One biased qubit and two modes with transverse coupling

With Pauli matrices X, Y, Z and untruncated oscillators a and b, in units of a's quantum,
H = 0.5X + 0.25Z + a†a + 0.5b†b + 0.4X(a + a†) + 0.4X(b + b†).
Bound the ground energy E from below, by sums of squares and by constraints on the ground state's moments.

Bounds are rounded outwards (lower ones down, upper ones up). Gaps and percentages come from the printed numbers, unless stated otherwise.

H is real. A Ritz state with up to 10 quanta gives E ≤ −1.00510339, which is S ≈ 0.446 below the uncoupled level at −0.559. Dropping the squares A†A with A = 0.4X + a and 0.5A†A with A = 0.8X + b leaves −0.48 + 0.5X + 0.25Z, so E ≥ −1.0391, a gap of 0.076 S.

Any other squares A†A may be dropped too, if what remains acts on the qubit alone. Letting A combine a, a†, b, b† and qubit operators of the same symmetry gives −1.0083, closing 91% of that gap. Further terms in A, the best pair first, with the runners-up in brackets:
Xb and Xb†: −1.0075, 93% closed (in their place, the pair with Zb would reach about −1.0078 and that with Za −1.0081).
Xa and Xa†: −1.00527, 99.5% closed (in their place, the pair with Za would reach about −1.00557 and that with iYa −1.00557).
iYa and iYa†: −1.005160, 99.8% closed (in their place, the pair with Za would reach about −1.005160 and that with iYb −1.005179).

Allowing every A that is linear in the oscillators is the same as minimizing ⟨H⟩ over moments of degree 2 with all ⟨A†A⟩ ≥ 0, and gives −1.005130. An eigenstate also has ⟨[H, O]⟩ = 0, which that optimum violates. Of the most violated cases, these four gain most, with shares from unrounded bounds:
[H, Zb] = −0.4iY − iYb − 0.5Zb − 0.8i(Yab + Ya†b + Yb² + Yb†b) has the mean 0.0028. Imposed alone, it closes 7.5% of what is left.
[H, Za] = −0.4iY − iYa − Za − 0.8i(Ya² + Ya†a + Yab + Yb†a) has the mean 0.0020. Imposed alone, it closes 3.7% of what is left.
[H, iYb] = −0.4Z + 0.5Xb − 0.5iYb − Zb − 0.8(Zab + Za†b + Zb² + Zb†b) has the mean 0.0028. Imposed alone, it closes 2.2% of what is left.
[H, iYa] = −0.4Z + 0.5Xa − iYa − Za − 0.8(Za² + Za†a + Zab + Zb†a) has the mean 0.0020. Imposed alone, it closes 2.1% of what is left.
A ground state has ⟨O†[H, O]⟩ ≥ 0 as well, since O cannot lower its energy. The cases that limit the fourth moments are
O = a²: ⟨0.8Xa†²a + 2a†²a²⟩ ≤ 0.
O = ab: ⟨0.4(Xa†b†a + Xa†b†b) + 1.5a†b†ab⟩ ≤ 0.
O = b²: ⟨0.8Xb†²b + b†²b²⟩ ≤ 0.

In the table O runs over the products whose commutator fits the degree, and ⟨Oᵢ†[H, Oⱼ]⟩ is a positive matrix.
constraints | moments | lower bound | gap/S | time
degree 2: squares | 32 | −1.005130 | 6.0e-5 | 10 ms
and [H, O] | 32 | −1.005116 | 2.8e-5 | 20 ms
and O†[H, O] | 32 | −1.005116 | 2.8e-5 | 30 ms
degree 4: squares alone | 145 | −1.005130 | 6.0e-5 | 60 ms
and O†[H, O] for O = a², ab, b² | 145 | −1.0051074 | 9.0e-6 | 70 ms
and [H, O] | 145 | −1.0051050 | 3.6e-6 | 90 ms
and O†[H, O] | 145 | −1.00510340 | 2.2e-8 | 0.1 s
Squares of degree 4 alone gain nothing, as their quartic terms cannot cancel. The solver's residuals are bounded with the ground state's ‖aᵏψ‖ ≤ 0.4ᵏ and ‖bᵏψ‖ ≤ 0.8ᵏ, which follow from taking those powers for O. Maximizing ⟨H⟩ under the last row's constraints gives E ≤ −1.0051033 with no trial state.

With ⟨H⟩ held below the Ritz bound, the sixth row encloses these moments of the equal mixture of ground states:
moment | first row's optimum (uncertified) | proved
⟨X⟩ | −0.976 | [−0.9758, −0.9757]
⟨Z⟩ | −0.200 | [−0.1998, −0.1997]
⟨Xa⟩ | −0.388 | [−0.3877, −0.3876]
⟨Xb⟩ | −0.770 | [−0.7702, −0.7700]
⟨a²⟩ | 0.155 | [0.1550, 0.1551]
⟨a†a⟩ | 0.153 | [0.1533, 0.1534]
⟨b†b⟩ | 0.611 | [0.6110, 0.6111]